Testing a local energy checked on a grid for a Hulthén potential with exponential terms

(a) A particle in three dimensions has H = −∇² + V with V = −2/(e^r − 1) − 2e^(−r) (ħ²/2m = 1). E₀ is its lowest energy. The ground state has no node, so work among s states. On u = rψ, with u(0) = 0, H acts as −u″ + Vu. Put z = 1 − e^(−r) ∈ (0, 1), so that z′ = 1 − z and V = 2z − 2/z. Let C be the least value of Hξ/ξ at z = 1/4, 1/2 and 3/4, where ξ > 0 stands for u and has −ξ′/ξ = 7/3 − 4/(3z). Prove or refute the claim E₀ ≥ C.
(b) As in (a), with V = −2/(e^r − 1) − 10e^(−r) (which becomes −2/z − 8 + 10z) and −ξ′/ξ = 3 − 3/(2z).

Bounds are rounded outwards (lower ones down, upper ones up), and in the proof C is rounded towards E₀. Gaps and percentages come from the rounded numbers as printed.

(a) The local energy is 2z − 2/z + (4/(3z²) − 4/(3z)) − (16/(9z²) − 56/(9z) + 49/9) = −4/(9z²) + 26/(9z) − 49/9 + 2z, with the values
  z = 1/4: −64/9 + 104/9 − 49/9 + 1/2 = −1/2
  z = 1/2: −16/9 + 52/9 − 49/9 + 1 = −4/9
  z = 3/4: −64/81 + 104/27 − 49/9 + 3/2 = −143/162
so C = −143/162 < −0.88271. But at z = 1/6 it is −16 + 52/3 − 49/9 + 1/3 = −34/9, which is lower, so Barta's inequality with ξ does not give C.

For real W(r), integrating ‖u′ + Wu‖² by parts gives H = A†A + U, with A = d/dr + W and U = V + W′ − W² (it is enough to treat u that vanish near r = 0). As A†A ≥ 0, E₀ ≥ inf U, and a number lies under U if the difference can be written with no negative term. With W = a/z + b + kz, U = −(a² + a)/z² + (−2ab + a − 2)/z − 2ak − b² + k + (−2bk − k + 2)z − k²z², and inf U is largest near a = −1.00, b = 1.52 and k = 0.414. For W = −1/z + 23/15 + 2z/5,
  W′ = 1/z² − 1/z + 2/5 − 2z/5 and W² = 1/z² − 46/(15z) + 349/225 + 92z/75 + 4z²/25
  U = 1/(15z) − 259/225 + 28z/75 − 4z²/25
  z(U + 7/8) = 1/15 − 497z/1800 + 28z²/75 − 4z³/25 = (z − 3/5)²(68/375 − 4z/25) + (13/9375 − 41z/45000) ≥ 0
so E₀ ≥ −7/8 = −0.875. That exceeds C, so the claim is true here.

Upper bound. The mean energy of any trial state is at least E₀. The state u = z e^(−ar) has ⟨zⁿ⁺¹⟩/⟨zⁿ⟩ = (n + 3)/(2a + n + 3), and kinetic energy a(a + 1). So ⟨H⟩ = a(a + 1) − 2(a + 1) + 6/(2a + 3), which has a minimum near a = 0.787, and a = 3/4 gives E₀ ≤ 21/16 − 7/2 + 4/3 = −41/48 < −0.85416.

A more flexible state does better. Take u = (1 + 2z/5)φ with φ = z e^(−9r/10), so that u′/φ = 1/z − 11/10 − 29z/25. Averaging over the normalized φ², ⟨zⁿ⁺¹⟩/⟨zⁿ⟩ = 5(n + 3)/(5n + 24), so ⟨1/z²⟩ = 133/25, ⟨1/z⟩ = 19/10, ⟨z⟩ = 5/8, ⟨z²⟩ = 25/58 and ⟨z³⟩ = 625/1972. Then
  norm = ⟨1 + 4z/5 + 4z²/25⟩ = 1 + 1/2 + 2/29 = 91/58
  kinetic = ⟨1/z² − 11/(5z) − 111/100 + 319z/125 + 841z²/625⟩ = 133/25 − 209/50 − 111/100 + 319/200 + 29/50 = 441/200
  potential = ⟨−2/z − 8/5 + 42z/25 + 8z²/5 + 8z³/25⟩ = −19/5 − 8/5 + 21/20 + 20/29 + 50/493 = −35091/9860
and E₀ ≤ (441/200 − 35091/9860)/(91/58) = −1467/1700 < −0.86294.

So −0.87500 ≤ E₀ ≤ −0.86294, a gap of 1.4% of the binding energy. Numerically (uncertified) E₀ ≈ −0.863075. On the same scale the lower bound misses it by 1.4%, and the upper bounds −0.85416 and −0.86294 by 1.0% and 0.016%. C ≈ −0.882716 lies below the numerical E₀ by 2.3% of that scale.

(b) The local energy is −2/z − 8 + 10z + (3/(2z²) − 3/(2z)) − (9/(4z²) − 9/z + 9) = −3/(4z²) + 11/(2z) − 17 + 10z, with the values
  z = 1/4: −12 + 22 − 17 + 5/2 = −9/2
  z = 1/2: −3 + 11 − 17 + 5 = −4
  z = 3/4: −4/3 + 22/3 − 17 + 15/2 = −7/2
so C = −9/2 = −4.5. But at z = 1/6 it is −27 + 33 − 17 + 5/3 = −28/3, which is lower, so Barta's inequality with ξ does not give C.

With W = a/z + b + kz, U = −(a² + a)/z² + (−2ab + a − 2)/z − 2ak − b² + k − 8 + (−2bk − k + 10)z − k²z², and inf U is largest near a = −1.00, b = 1.65 and k = 1.46. For W = −1/z + 33/20 + 29z/20,
  W′ = 1/z² − 1/z + 29/20 − 29z/20 and W² = 1/z² − 33/(10z) − 71/400 + 957z/200 + 841z²/400
  U = 3/(10z) − 2549/400 + 753z/200 − 841z²/400
  z(U + 112/25) = 3/10 − 757z/400 + 753z²/200 − 841z³/400 = (z − 1/3)²(317/150 − 841z/400) + (1/4)(z − 1/2)² + 29/10800 ≥ 0
so E₀ ≥ −112/25 = −4.48. That exceeds C, so the claim is true here.

Upper bound. The state u = z e^(−ar) has ⟨zⁿ⁺¹⟩/⟨zⁿ⟩ = (n + 3)/(2a + n + 3), and kinetic energy a(a + 1). So ⟨H⟩ = a(a + 1) − 2(a + 1) − 8 + 30/(2a + 3), which has a minimum near a = 1.39, and a = 3/2 gives E₀ ≤ 15/4 − 5 − 8 + 5 = −17/4 = −4.25.

A more flexible state does better. Take u = (1 + 5z/3)φ with φ = z e^(−11r/6), so that u′/φ = 1/z + 1/2 − 115z/18. Averaging over the normalized φ², ⟨zⁿ⁺¹⟩/⟨zⁿ⟩ = 3(n + 3)/(3n + 20), so ⟨1/z²⟩ = 119/9, ⟨1/z⟩ = 17/6, ⟨z⟩ = 9/20, ⟨z²⟩ = 27/115 and ⟨z³⟩ = 81/598. Then
  norm = ⟨1 + 10z/3 + 25z²/9⟩ = 1 + 3/2 + 15/23 = 145/46
  kinetic = ⟨1/z² + 1/z − 451/36 − 115z/18 + 13225z²/324⟩ = 119/9 + 17/6 − 451/36 − 23/8 + 115/12 = 737/72
  potential = ⟨−2/z − 44/3 − 200z/9 + 100z²/9 + 250z³/9⟩ = −17/3 − 44/3 − 10 + 60/23 + 1125/299 = −21494/897
and E₀ ≤ (737/72 − 21494/897)/(145/46) < −4.3544.

So −4.4800 ≤ E₀ ≤ −4.3544, a gap of 2.9% of the binding energy. Numerically (uncertified) E₀ ≈ −4.35753. On the same scale the lower bound misses it by 2.8%, and the upper bounds −4.2500 and −4.3544 by 2.5% and 0.072%. C = −4.5 lies below the numerical E₀ by 3.3% of that scale.